Power iteration with two-sided bounds for the Bose–Hubbard model on an open chain of three sites

The bonds ⟨ij⟩ are 1–2, 2–3. N bosons have H = −Σ t(bᵢ†bⱼ + bⱼ†bᵢ) + Σ U nᵢ(nᵢ − 1)/2. Enclose the lowest eigenvalue E₀ for
  (a) N = 4; t = 2; U = 3
  (b) N = 4; t = 2; U = 2 on site 2 and 3 elsewhere
  (c) N = 4; t = 3; U = 4

Bounds are rounded outwards (lower ones down, upper ones up). Percentages come from the rounded numbers as printed.

(a) Use the symmetric wavefunction ψ of the N positions, labelled by the sites' occupations. A hop from a site with n bosons then carries a factor n. No off-diagonal element is positive, so by Perron–Frobenius some ground state is nonnegative and has every symmetry. Up to the site permutation (1 3), the amplitudes (with their weights) are ψ₁ on 400 (2), ψ₂ on 310 (8), ψ₃ on 301 (8), ψ₄ on 220 (12), ψ₅ on 211 (24), ψ₆ on 202 (6), ψ₇ on 130 (8), ψ₈ on 121 (12), ψ₉ on 040 (1). The weight w counts the configurations that share an amplitude, times N!/Π nᵢ!. H is symmetric for the squared norm Σ wψ², and ⟨H⟩ = Σ wψ(Hψ)/Σ wψ². On the amplitudes, H acts as
  (Hψ)₁ = 18ψ₁ − 8ψ₂
  (Hψ)₂ = −2ψ₁ + 9ψ₂ − 2ψ₃ − 6ψ₄
  (Hψ)₃ = −2ψ₂ + 9ψ₃ − 6ψ₅
  (Hψ)₄ = −4ψ₂ + 6ψ₄ − 4ψ₅ − 4ψ₇
  (Hψ)₅ = −2ψ₃ − 2ψ₄ + 3ψ₅ − 2ψ₆ − 4ψ₈
  (Hψ)₆ = −8ψ₅ + 6ψ₆
  (Hψ)₇ = −6ψ₄ + 9ψ₇ − 6ψ₈ − 2ψ₉
  (Hψ)₈ = −8ψ₅ − 4ψ₇ + 3ψ₈
  (Hψ)₉ = −16ψ₇ + 18ψ₉

For any positive ψ, E₀ lies between the least and the greatest ratio Hψ/ψ (Collatz–Wielandt), taken entry by entry. A well-chosen constant minus H amplifies the ground state. Apply 14 − H repeatedly, removing common factors. Each row gives valid bounds, rounded outwards, with the first entry that sets each, and the best are kept:
ψ | Hψ | least ratio | greatest ratio
(1, 1, 1, 1, 1, 1, 1, 1, 1) | (10, −1, 1, −6, −7, −2, −5, −9, 2) | −9.0000 (ψ₈) | 10.0000 (ψ₁)
(4, 15, 13, 20, 21, 16, 19, 23, 12) | (−48, −19, −39, −100, −127, −72, −111, −175, −88) | −12.0000 (ψ₁) | −1.2666 (ψ₂)
(104, 229, 221, 380, 421, 296, 377, 497, 256) | (40, −869, −995, −1828, −2519, −1592, −2381, −3385, −1424) | −6.8109 (ψ₈) | 0.3847 (ψ₁)
The last ψ has ⟨H⟩ = −67691676/11510844 ≤ −5.8806.

Hence −6.8109 ≤ E₀ ≤ −5.8806, a gap of 10% of the trial energy's depth below the best unsymmetrized configuration (at 3). Numerically (uncertified) E₀ ≈ −5.9660, so the lower bound has 91% of the slack.

(b) Now
  (Hψ)₁ = 18ψ₁ − 8ψ₂
  (Hψ)₂ = −2ψ₁ + 9ψ₂ − 2ψ₃ − 6ψ₄
  (Hψ)₃ = −2ψ₂ + 9ψ₃ − 6ψ₅
  (Hψ)₄ = −4ψ₂ + 5ψ₄ − 4ψ₅ − 4ψ₇
  (Hψ)₅ = −2ψ₃ − 2ψ₄ + 3ψ₅ − 2ψ₆ − 4ψ₈
  (Hψ)₆ = −8ψ₅ + 6ψ₆
  (Hψ)₇ = −6ψ₄ + 6ψ₇ − 6ψ₈ − 2ψ₉
  (Hψ)₈ = −8ψ₅ − 4ψ₇ + 2ψ₈
  (Hψ)₉ = −16ψ₇ + 12ψ₉

Apply 13 − H repeatedly:
ψ | Hψ | least ratio | greatest ratio
(1, 1, 1, 1, 1, 1, 1, 1, 1) | (10, −1, 1, −7, −7, −2, −8, −10, −4) | −10.0000 (ψ₈) | 10.0000 (ψ₁)
(3, 14, 12, 20, 20, 15, 21, 23, 17) | (−58, −24, −40, −120, −126, −70, −166, −198, −132) | −19.3334 (ψ₁) | −1.7142 (ψ₂)
(97, 206, 196, 380, 386, 265, 439, 497, 353) | (98, −1012, −964, −2224, −2512, −1498, −3334, −3850, −2788) | −7.8981 (ψ₉) | 1.0104 (ψ₁)
The last ψ has ⟨H⟩ = −74609316/11026173 ≤ −6.7665.

Hence −7.8981 ≤ E₀ ≤ −6.7665, a gap of 13% of the trial energy's depth below the best unsymmetrized configuration (at 2). Numerically E₀ ≈ −6.8624, so the lower bound has 92% of the slack.

(c) Now
  (Hψ)₁ = 24ψ₁ − 12ψ₂
  (Hψ)₂ = −3ψ₁ + 12ψ₂ − 3ψ₃ − 9ψ₄
  (Hψ)₃ = −3ψ₂ + 12ψ₃ − 9ψ₅
  (Hψ)₄ = −6ψ₂ + 8ψ₄ − 6ψ₅ − 6ψ₇
  (Hψ)₅ = −3ψ₃ − 3ψ₄ + 4ψ₅ − 3ψ₆ − 6ψ₈
  (Hψ)₆ = −12ψ₅ + 8ψ₆
  (Hψ)₇ = −9ψ₄ + 12ψ₇ − 9ψ₈ − 3ψ₉
  (Hψ)₈ = −12ψ₅ − 6ψ₇ + 4ψ₈
  (Hψ)₉ = −24ψ₇ + 24ψ₉

Apply 20 − H repeatedly:
ψ | Hψ | least ratio | greatest ratio
(1, 1, 1, 1, 1, 1, 1, 1, 1) | (12, −3, 0, −10, −11, −4, −9, −14, 0) | −14.0000 (ψ₈) | 12.0000 (ψ₁)
(8, 23, 20, 30, 31, 24, 29, 34, 20) | (−84, −78, −108, −258, −302, −180, −288, −410, −216) | −12.0589 (ψ₈) | −3.3913 (ψ₂)
(122, 269, 254, 429, 461, 330, 434, 545, 308) | (−300, −1761, −1908, −3552, −4465, −2892, −4482, −5956, −3024) | −10.9285 (ψ₈) | −2.4590 (ψ₁)
The last ψ has ⟨H⟩ = −136597680/14253192 ≤ −9.5836.

Hence −10.9285 ≤ E₀ ≤ −9.5836, a gap of 9.9% of the trial energy's depth below the best unsymmetrized configuration (at 4). Numerically E₀ ≈ −9.7002, so the lower bound has 91% of the slack.